Casimir bounds for spins 1 on a polyhedron of 10 triangles and 3 quadrilaterals

All 10 sites have spin s = 1. H = Σ J Sᵢ·Sⱼ over 21 bonds:
J = 4 on 1–2, 2–3, 2–9, 5–6, 5–7, 6–7
J = 1 on 1–4, 1–8, 3–4, 3–10, 4–5, 4–6, 4–8, 4–10, 5–8, 6–10, 7–8, 7–10, 8–9, 8–10, 9–10
Bound E₀, the lowest of its 59,049 energies, by splitting H into solvable pieces.

Bounds are rounded outwards (lower ones down, upper ones up). Gaps, the slack and its shares come from the printed numbers.

If H is a sum of pieces, E₀ is at least the sum of their lowest eigenvalues. S(A) sums the spins on the sites A, so S(A)² = Σ s(s+1) + 2Σ Sᵢ·Sⱼ. Two such spins of sizes a and b, coupled to c (written a ⊗ b → c), have S(A)·S(B) = [c(c+1) − a(a+1) − b(b+1)]/2. Images are under the 6 symmetries generated by (1 3)(5 6)(8 10) and (3 9)(4 8)(6 7).

Minimizing each bond, E₀ ≥ −6×4×1×(1 + 1) − 15×1×(1 + 1) = −78. That would need S₄·S(1,3,5,6,8,10) = −6×2 = −12, below its minimum −7.

A star is a site with some of its neighbours. A linear program shares the couplings among stars:
  0.5 S₄·S(1,3,8,10) ≥ −0.5×1×(4 + 1) = −2.5; likewise S₈·S(1,4,9,10) and S₁₀·S(3,4,8,9)
  0.5 S₁·S(2,4,8) ≥ −0.5×1×(3 + 1) = −2; likewise S₃·S(2,4,10) and S₉·S(2,8,10)
  3.5 S₂·S(1,3,9) ≥ −3.5×1×(3 + 1) = −14
  S₅·S(4,6,7) ≥ −1×(3 + 1) = −4; likewise S₅·S(6,7,8), S₆·S(4,5,7), S₆·S(5,7,10), S₇·S(5,6,8) and S₇·S(5,6,10)
Pairs in several pieces get their full J: 3.5 + 0.5 = 4 on 1–2; 2×0.5 = 1 on 1–4, 4–8; 4×1 = 4 on 5–6 (and pairs equivalent by symmetry). So E₀ ≥ −3×2.5 − 3×2 − 14 − 6×4 = −51.5. No weights do better: ⟨Sᵢ·Sⱼ⟩ = −4/3 on 1–2, 1–4, 1–8, 2–3, 2–9, 3–4, 3–10, 8–9, 9–10; −1 on 4–5, 4–6, 5–8, 6–10, 7–8, 7–10; −7/6 on 4–8, 4–10, 8–10; −1.5 on 5–6, 5–7, 6–7 obeys all such inequalities at this energy. But it makes S(5,6,7)² = 6 + 2×(−3×1.5) = −3, below its minimum 0.

Adding triangles:
  4 S₂·S(1,3,9) ≥ −4×1×(3 + 1) = −16
  0.5 S(1,4,8)² ≥ 0; likewise S(3,4,10)² and S(8,9,10)²
  0.5 S(4,5,6)² ≥ 0; likewise S(5,7,8)² and S(6,7,10)²
  1.5 S(5,6,7)² ≥ 0
Pairs in several pieces get their full J: 3 + 1 = 4 on 5–6 (and pairs equivalent by symmetry). Subtract the squares' s(s+1) terms, 13.5×2 = 27. So E₀ ≥ −16 − 27 = −43. Bicliques such as S(4,7)·S(5,6,8,10) gain nothing.

S(A)², S(B)² and S(A)·S(B) commute, so mixed pieces are solvable too, bonded or not:
  −(2/3) S₁·S(3,5,6,7,9,10) + (1/6) S(3,5,6,7,9,10)² is least at 1 ⊗ 2 → 3: −(2/3)×2 + (1/6)×6 = −1/3 [3 images]
  (2/3) S(1,3,9)·S(2,4,8,10) + (2/9) S(1,3,9)² + (4/9) S(2,4,8,10)² is least at 3 ⊗ 3 → 0: (2/3)×(−12) + (2/9)×12 + (4/9)×12 = 0
  −(2/9) S₂·S(4…8,10) + (1/18) S(4…8,10)² is least at 1 ⊗ 2 → 3: −(2/9)×2 + (1/18)×6 = −1/9
  (10/3) S₂·S(1,3,9) + (5/18) S(1,3,9)² is least at 1 ⊗ 3 → 2: (10/3)×(−4) + (5/18)×12 = −10
  −(1/9) S₂·S(5,6,7) + (17/36) S(5,6,7)² is least at 1 ⊗ 0 → 1: −(1/9)×0 + (17/36)×0 = 0
  (5/9) S(4,7)·S(5,6) + (1/9) S(4,7)² + (5/12) S(5,6)² is least at 2 ⊗ 2 → 0: (5/9)×(−6) + (1/9)×6 + (5/12)×6 = −1/6 [3 images]
  −(2/3) S₄·S(2,7) + (1/6) S(2,7)² is least at 1 ⊗ 2 → 3: −(2/3)×2 + (1/6)×6 = −1/3 [3 images]
Pairs in several pieces get their full J: 10/3 + 2/3 = 4 on 1–2; 5/9 + 4/9 + 1/3 − 2×2/3 = 0 on 1–3; 2/3 + 1/3 = 1 on 1–4; 2×1/3 − 2/3 = 0 on 1–5, 1–6; 2/3 − 2/3 = 0 on 1–10; 8/9 − 2/9 − 2/3 = 0 on 2–4; 1/3 − 1/9 − 2/9 = 0 on 2–5; 5/9 + 1/3 + 1/9 = 1 on 4–5; 1/3 + 2/9 + 1/9 − 2/3 = 0 on 4–7; 8/9 + 1/9 = 1 on 4–8; 17/18 + 5/6 + 2×5/9 + 3×1/3 + 1/9 = 4 on 5–6 (and pairs equivalent by symmetry). Subtract the squares' s(s+1) terms, (439/36)×2 = 439/18. So E₀ ≥ −3×1/3 − 1/9 − 10 − 3×1/6 − 3×1/3 − 439/18 = −37.

Any state's mean energy bounds E₀ from above. A collinear state with 2, 4, 6, 8 down frustrates 3–10, 4–6, 4–8, 5–7, 7–10, 9–10 and gives −5×4 − 10×1 + 5×1 + 4 = −21. In a coupled state Sᵢ acts as gᵢS(A) (projection theorem), with g = 1 at first. Joining A to B adds the energy K times the product S(A)·S(B), where K = Σ J gᵢgⱼ over the bonds between them:
  Align S(1,3,9) to 3: g = 1/3.
  Align S(2,8) to 2: g = 1/2.
  S₆ with S₇, 1 ⊗ 1 → 1: product (2 − 2 − 2)/2 = −1, K = 4, energy −4; g scales by 1/2 and 1/2.
  S₅ with S(6,7), 1 ⊗ 1 → 0: product (0 − 2 − 2)/2 = −2, K = 2×4×(1/2) = 4, energy −8.
  S₄ with S₁₀, 1 ⊗ 1 → 1: product (2 − 2 − 2)/2 = −1, K = 1, energy −1; g scales by 1/2 and 1/2.
  S(1,3,9) with S(4,10), 3 ⊗ 1 → 2: product (6 − 12 − 2)/2 = −4, K = 4×1×(1/3)×(1/2) = 2/3, energy −8/3; g scales by (12 − 4)/6 = 4/3 and −1/3.
  S(1,3,4,9,10) with S(2,8), 2 ⊗ 2 → 0: product (0 − 6 − 6)/2 = −6, K = 3×4×(4/9)×(1/2) + 2×1×(4/9)×(1/2) + 2×1×(−1/6)×(1/2) = 53/18, energy −53/3.
So E₀ ≤ −4 − 8 − 1 − 8/3 − 53/3 = −100/3, with S = 0.

method | certified E₀ | relative gap to −34.713
21 bonds | ≥ −78.000 | 125%
+ 220 stars | ≥ −51.500 | 48%
+ 11 triangles | ≥ −43.000 | 24%
+ 42 bicliques | ≥ −43.000 | 24%
13 pieces as above | ≥ −37.000 | 6.6%
SDP, ⟨O†O⟩ ≥ 0 for O linear in the spins (12 moments, <0.1 s) | ≥ −48.628 | 40%
SDP, O quadratic (216 moments, 0.1 s) | ≥ −35.504 | 2.3%
collinear | ≤ −21.000 | 40%
coupled | ≤ −33.333 | 4.0%
matrix-product state (49 multiplets kept, S = 0, 0.4 s) | ≤ −34.713 | 0

Uncertified ⟨Sᵢ·Sⱼ⟩, averaged over images, in the matrix-product state (coupled state in brackets): −1.306 (−1.333) on 1–2, −0.998 (−0.889) on 1–4, −0.309 (0.000) on 4–5, 0.016 (0.000) on 4–8, −0.937 (−1.000) on 5–6. The last split's slack, −34.713 + 37 = 2.287, divides among its pieces by how far their means in that state (from unrounded correlations) exceed their minima:
piece | mean | minimum | share with images
−(2/3) S₄·S(2,7) + (1/6) S(2,7)² | −0.09 | −1/3 | 32%
(5/9) S(4,7)·S(5,6) + (1/9) S(4,7)² + (5/12) S(5,6)² | 0.054 | −1/6 | 29%
−(2/3) S₁·S(3,5,6,7,9,10) + (1/6) S(3,5,6,7,9,10)² | −0.20 | −1/3 | 17%
−(1/9) S₂·S(5,6,7) + (17/36) S(5,6,7)² | 0.18 | 0 | 8%
(2/3) S(1,3,9)·S(2,4,8,10) + (2/9) S(1,3,9)² + (4/9) S(2,4,8,10)² | 0.175 | 0 | 8%
(10/3) S₂·S(1,3,9) + (5/18) S(1,3,9)² | −9.86 | −10 | 6%
−(2/9) S₂·S(4…8,10) + (1/18) S(4…8,10)² | −0.110 | −1/9 | <0.5%